Barta and Temple with polynomials for a Coulomb-plus-quadratic potential in a ball

(a) A particle in the unit ball, with ψ = 0 on the boundary, has H = −∇² + V with V = 2/r − 2r² (ħ²/2m = 1). E₀ is its lowest energy. Enclose E₀.
(b) As in (a), with V = 2/r − 4r².

Bounds are rounded outwards (lower ones down, upper ones up), the second level without V is rounded down, and energy variances are rounded up. Gaps and percentages come from the rounded numbers as printed.

(a) The ground state has no node, so work among radial states. Here ∇²ψ = ψ″ + 2ψ′/r, with weight r².

If ψ > 0 inside, Barta's inequality gives E₀ ≥ inf U, where U = Hψ/ψ.

For ψ = (1 − r)(1 + 10r/11) = 1 − r/11 − 10r²/11, Hψ = 24/(11r) + 58/11 − 20r/11 − 2r² + 2r³/11 + 20r⁴/11, and
  r(1 − r)(11 + 10r)(U − 23/2) = 24 − 137r/2 − 17r²/2 + 93r³ + 2r⁴ + 20r⁵ = (r − 1/2)²(96 + 110r + 22r² + 20r³) ≥ 0
so E₀ ≥ 23/2 = 11.5.

For ψ = (1 − r)(1 + 2r − 3r²/2) = 1 + r − 7r²/2 + 3r³/2, Hψ = 23 − 25r + r² − 2r³ + 7r⁴ − 3r⁵, and
  (1 − r)(2 + 4r − 3r²)(U − 77/6) = 61/3 − 227r/3 + 551r²/6 − 85r³/2 + 14r⁴ − 6r⁵ = (r − 2/3)²[(1 − r)(191/6 + 6r²) + 473/36] + (7/4)(r − 4/9)² ≥ 0
so E₀ ≥ 77/6 > 12.833.

Without V the second level of this sector is 4π² > 39. As
  rV = 2 − 2r³ = (1 − r)(2 + 2r + 2r²) ≥ 0
H's second level is E₁ ≥ 39 = ρ. If E₁ ≥ ρ, then (H − E₀)(H − ρ) ≥ 0, so a state of mean energy η < ρ and variance σ² gives Temple's bounds η − σ²/(ρ − η) ≤ E₀ ≤ η.

For ψ = 1 + r − 7r²/2 + 3r³/2, (H − 14)ψ = 9 − 39r + 50r² − 23r³ + 7r⁴ − 3r⁵. Averaging over the normalized measure, ⟨rⁿ⟩ = 3/(n + 3). Then
  ‖ψ‖² = ⟨1 + 2r − 6r² − 4r³ + 61r⁴/4 − 21r⁵/2 + 9r⁶/4⟩ = 1 + 3/2 − 18/5 − 2 + 183/28 − 63/16 + 3/4 = 139/560
  (ψ, (H − 14)ψ) = ⟨9 − 30r − 41r²/2 + 177r³ − 499r⁴/2 + 319r⁵/2 − 62r⁶ + 21r⁷ − 9r⁸/2⟩ = 9 − 45/2 − 123/10 + 177/2 − 1497/14 + 957/16 − 62/3 + 63/10 − 27/22 = −37/3696
  ‖(H − 14)ψ‖² = ⟨81 − 702r + 2421r² − 4314r³ + 4420r⁴ − 2900r⁵ + 1463r⁶ − 622r⁷ + 187r⁸ − 42r⁹ + 9r¹⁰⟩ = 81 − 1053/2 + 7263/5 − 2157 + 13260/7 − 2175/2 + 1463/3 − 933/5 + 51 − 21/2 + 27/13 = 289/546
so η = 14 + (−37/3696)/(139/560) = 64033/4587 and σ² = (289/546)/(139/560) − (185/4587)² < 2.14. Thus E₀ ≥ 64033/4587 − 2.14/(39 − 64033/4587) > 13.874.

So 13.874 ≤ E₀ ≤ 13.960, a gap of 0.85% of the kinetic energy (10.1). Numerically (uncertified) E₀ ≈ 13.9291. On the same scale the lower bounds 11.500, 12.833 and 13.874 miss it by 24%, 11% and 0.55%, and the upper by 0.31%.

(b) For ψ = (1 − r)(1 + r) = 1 − r², Hψ = 2/r + 6 − 2r − 4r² + 4r⁴, and
  r(1 − r)(1 + r)(U − 87/8) = 2 − 39r/8 − 2r² + 55r³/8 + 4r⁵ = (r − 1/2)²(39/8 + 79r/8 + 4r² + 4r³) + 2(r − 5/8)² + r/32 ≥ 0
so E₀ ≥ 87/8 = 10.875.

For ψ = (1 − r)(1 + 2r − r²) = 1 + r − 3r² + r³, Hψ = 20 − 18r − 2r² − 4r³ + 12r⁴ − 4r⁵, and
  (1 − r)(1 + 2r − r²)(U − 12) = 8 − 30r + 34r² − 16r³ + 12r⁴ − 4r⁵ = (r − 1/2)²[(1 − r)[4(r − 1/2)² + 2] + 7/8] + (169/8)(r − 15/26)² ≥ 0
so E₀ ≥ 12.

As
  r(V + 2) = 2 + 2r − 4r³ = (1 − r)(2 + 4r + 4r²) ≥ 0
H's second level is E₁ ≥ 39 − 2 = 37 = ρ.

For ψ = 1 + 3r/2 − 9r²/2 + 2r³, (H − 13)ψ = −1/r + 17 − 105r/2 + 117r²/2 − 32r³ + 18r⁴ − 8r⁵. Averaging over the normalized measure, ⟨rⁿ⟩ = 3/(n + 3). Then
  ‖ψ‖² = ⟨1 + 3r − 27r²/4 − 19r³/2 + 105r⁴/4 − 18r⁵ + 4r⁶⟩ = 1 + 9/4 − 81/20 − 19/4 + 45/4 − 27/4 + 4/3 = 17/60
  (ψ, (H − 13)ψ) = ⟨−1/r + 31/2 − 45r/2 − 395r²/4 + 326r³ − 1593r⁴/4 + 280r⁵ − 157r⁶ + 72r⁷ − 16r⁸⟩ = −3/2 + 31/2 − 135/8 − 237/4 + 163 − 4779/28 + 105 − 157/3 + 108/5 − 48/11 = 919/9240
  ‖(H − 13)ψ‖² = ⟨1/r² − 34/r + 394 − 1902r + 19237r²/4 − 14533r³/2 + 29641r⁴/4 − 5906r⁵ + 3970r⁶ − 2088r⁷ + 836r⁸ − 288r⁹ + 64r¹⁰⟩ = 3 − 51 + 394 − 2853/2 + 57711/20 − 14533/4 + 88923/28 − 8859/4 + 3970/3 − 3132/5 + 228 − 72 + 192/13 = 1567/2730
so η = 13 + (919/9240)/(17/60) = 34953/2618 and σ² = (1567/2730)/(17/60) − (919/2618)² < 1.91. Thus E₀ ≥ 34953/2618 − 1.91/(37 − 34953/2618) > 13.270.

So 13.270 ≤ E₀ ≤ 13.352, a gap of 0.80% of the kinetic energy (10.2). Numerically (uncertified) E₀ ≈ 13.3008. On the same scale the lower bounds 10.875, 12.000 and 13.270 miss it by 24%, 13% and 0.30%, and the upper by 0.50%.